Ising model on the stretched diamond lattice: how to share the energy among clusters

The infinite stretched diamond lattice has sites (0,0,0), (1,1,1), repeated with periods (2,2,0), (2,−2,0) and (2,0,2), with metric R² = x² + y² + 3z². Each site has a spin σ = ±1, and H = Σ J σᵢσⱼ, counting each pair once, with couplings labelled by symmetry class.

class | R² | example | pairs per site
1 | 5 | (0,0,0) to (1,1,1) | 2
2 | 8 | (0,0,0) to (2,2,0) | 2
3 | 13 | (0,0,0) to (−3,1,1) | 4

Bound the ground-state energy per site, E₀, for (J₁, J₂, J₃) = (3, 2, −1), (−6, 4, 1) and (−3, 1, 1).

With spatial averages C = ⟨σᵢσⱼ⟩, the energy per site is E = 2J₁C₁ + 2J₂C₂ + 4J₃C₃. If a cluster's energy ε averages to E over its symmetry images, then E₀ ≥ min ε. Equal shares divide each coefficient by the number of such terms in the cluster. Optimized shares, from a linear program, move weight between terms that are congruent under the lattice's symmetries. Consistent marginals also allow differences of congruent products that are not in H, which average to zero too. Every bound is checked exactly on all states. The clusters need not be nested, and a site's letter also stands for its value.

sites | cluster | terms in C₁, C₂, C₃ | states up to symmetry
5 | a (0,0,0), b (2,2,0), c (3,−1,1), d (1,1,1), e (−1,3,1) | 2, 3, 4 | 18
6 | a (2,−2,0), b (0,0,0), c (4,0,0), d (2,2,0), e (3,−1,1), f (1,1,1) | 4, 5, 4 | 24
8 | a (1,−1,−1), b (3,1,−1), c (2,−2,0), d (0,0,0), e (4,0,0), f (2,2,0), g (3,−1,1), k (1,1,1) | 8, 6, 8 | 51
10 | a (1,−1,−1), b (2,−2,0), c (0,0,0), d (4,0,0), e (2,2,0), f (1,−3,1), g (−1,−1,1), k (3,−1,1), l (1,1,1), m (2,0,2) | 10, 8, 10 | 288
13 | a (1,−1,−1), b (−1,1,−1), c (0,−4,0), d (−2,−2,0), e (2,−2,0), f (−4,0,0), g (0,0,0), k (4,0,0), l (−2,2,0), m (2,2,0), o (0,4,0), p (−1,−1,1), r (1,1,1) | 8, 14, 16 | 1236

The 5-site cluster can be checked by hand. The table below lists its states up to symmetry and a flip of all spins, with their sums of the terms in C₁, C₂, C₃, and their energies.
For (3, 2, −1), equal shares for (C₁, C₂, C₃) are (3, 4/3, −1), which gives ε₁ ≥ −34/3. Adding −(19/12)(cd + de) + (19/6)ab, which averages to 0, gives ε₁′ ≥ −5.
For (−6, 4, 1), equal shares are (−6, 8/3, 1), which gives ε₂ ≥ −56/3. Adding −(8/3)(cd + de) + (16/3)ab, which averages to 0, gives ε₂′ ≥ −8.
For (−3, 1, 1), equal shares are (−3, 2/3, 1), which gives ε₃ ≥ −32/3. Adding −(17/12)(cd + de) + (17/6)ab, which averages to 0, gives ε₃′ ≥ −5.

abcde | sums of its terms | 3ε₁ | 2ε₁′ | 3ε₂ | ε₂′ | 3ε₃ | 2ε₃′
+++++ | 2, 3, 4 | 18 | 12 | 0 | 0 | 0 | 0
++++− | 2, 1, 0 | 22 | 21 | −28 | −4 | −16 | −5
+++−+ | −2, −1, 4 | −34 | −10 | 40 | 24 | 28 | 30
+++−− | −2, 1, 0 | −14 | −3 | 44 | 20 | 20 | 19
++−+− | 2, −1, −4 | 26 | 30 | −56 | −8 | −32 | −10
++−−− | −2, 3, −4 | 6 | 4 | 48 | 16 | 12 | 8
+−+++ | 0, 1, 0 | 4 | −10 | 8 | −8 | 2 | −10
+−++− | 0, −1, 0 | −4 | −9 | −8 | −8 | −2 | −7
+−+−+ | 0, −3, 0 | −12 | −8 | −24 | −8 | −6 | −4

For (3, 2, −1), take σ = −1 only where x + y − z ≡ 0, 5 mod 8 (4-site cell). Its moments (C₁, C₂, C₃) are (−1/2, 0, 1/2), so E₀ ≤ −5. The table gives a lowest state of each cluster under equal shares, and its lower bounds. Gaps, in brackets, are relative to the ordering energy (a uniformly random configuration’s energy minus this one’s), 5. Consistent marginals gain nothing over optimized shares on these clusters.

sites | lowest state | equal | optimized
5 | +++−+ | −34/3 (127%) | −5
6 | +−+−−+ | −54/5 (116%) | −5
8 | +−+−++−+ | −19/3 (27%) | −5
10 | ++−+−−+−++ | −6 (20%) | −5
13 | +++−−+−+−−+++ | −46/7 (31%) | −5

So E₀ = −5. On 5 sites equal shares pick +++−+, which, averaged over the cluster's symmetries, gives ⟨ab⟩ = 1 but ⟨cd⟩ = −1, although these are congruent.

For (−6, 4, 1), take σ = −1 only where y ≡ 0, 1 mod 4 (4-site cell). Its moments are (0, −1, 0), so E₀ ≤ −8. Gaps, in brackets, are relative to the ordering energy, 8. Consistent marginals gain nothing over optimized shares on these clusters.

sites | lowest state | equal | optimized
5 | ++−+− | −56/3 (133%) | −8
6 | +−+−+− | −88/5 (120%) | −8
8 | +−+++−+− | −32/3 (33%) | −8
10 | ++−−++−−++ | −56/5 (40%) | −8
13 | ++−++−+−++−++ | −92/7 (64%) | −8

So E₀ = −8.

For (−3, 1, 1), take σ = −1 only where x + y − z ≡ 0, 1 mod 8 (4-site cell). Its moments are (1/2, 0, −1/2), so E₀ ≤ −5. Gaps, in brackets, are relative to the ordering energy, 5. Consistent marginals gain nothing over optimized shares on these clusters.

sites | lowest state | equal | optimized
5 | ++−+− | −32/3 (113%) | −5
6 | +−+−+− | −52/5 (108%) | −5
8 | +−+++−+− | −17/3 (13%) | −5
10 | ++−+−+−+−+ | −6 (20%) | −5
13 | ++−++−+−++−++ | −44/7 (26%) | −5

So E₀ = −5.

The linear programs for the two largest clusters took 0.1 s on 10 sites and 0.4 s on 13 sites.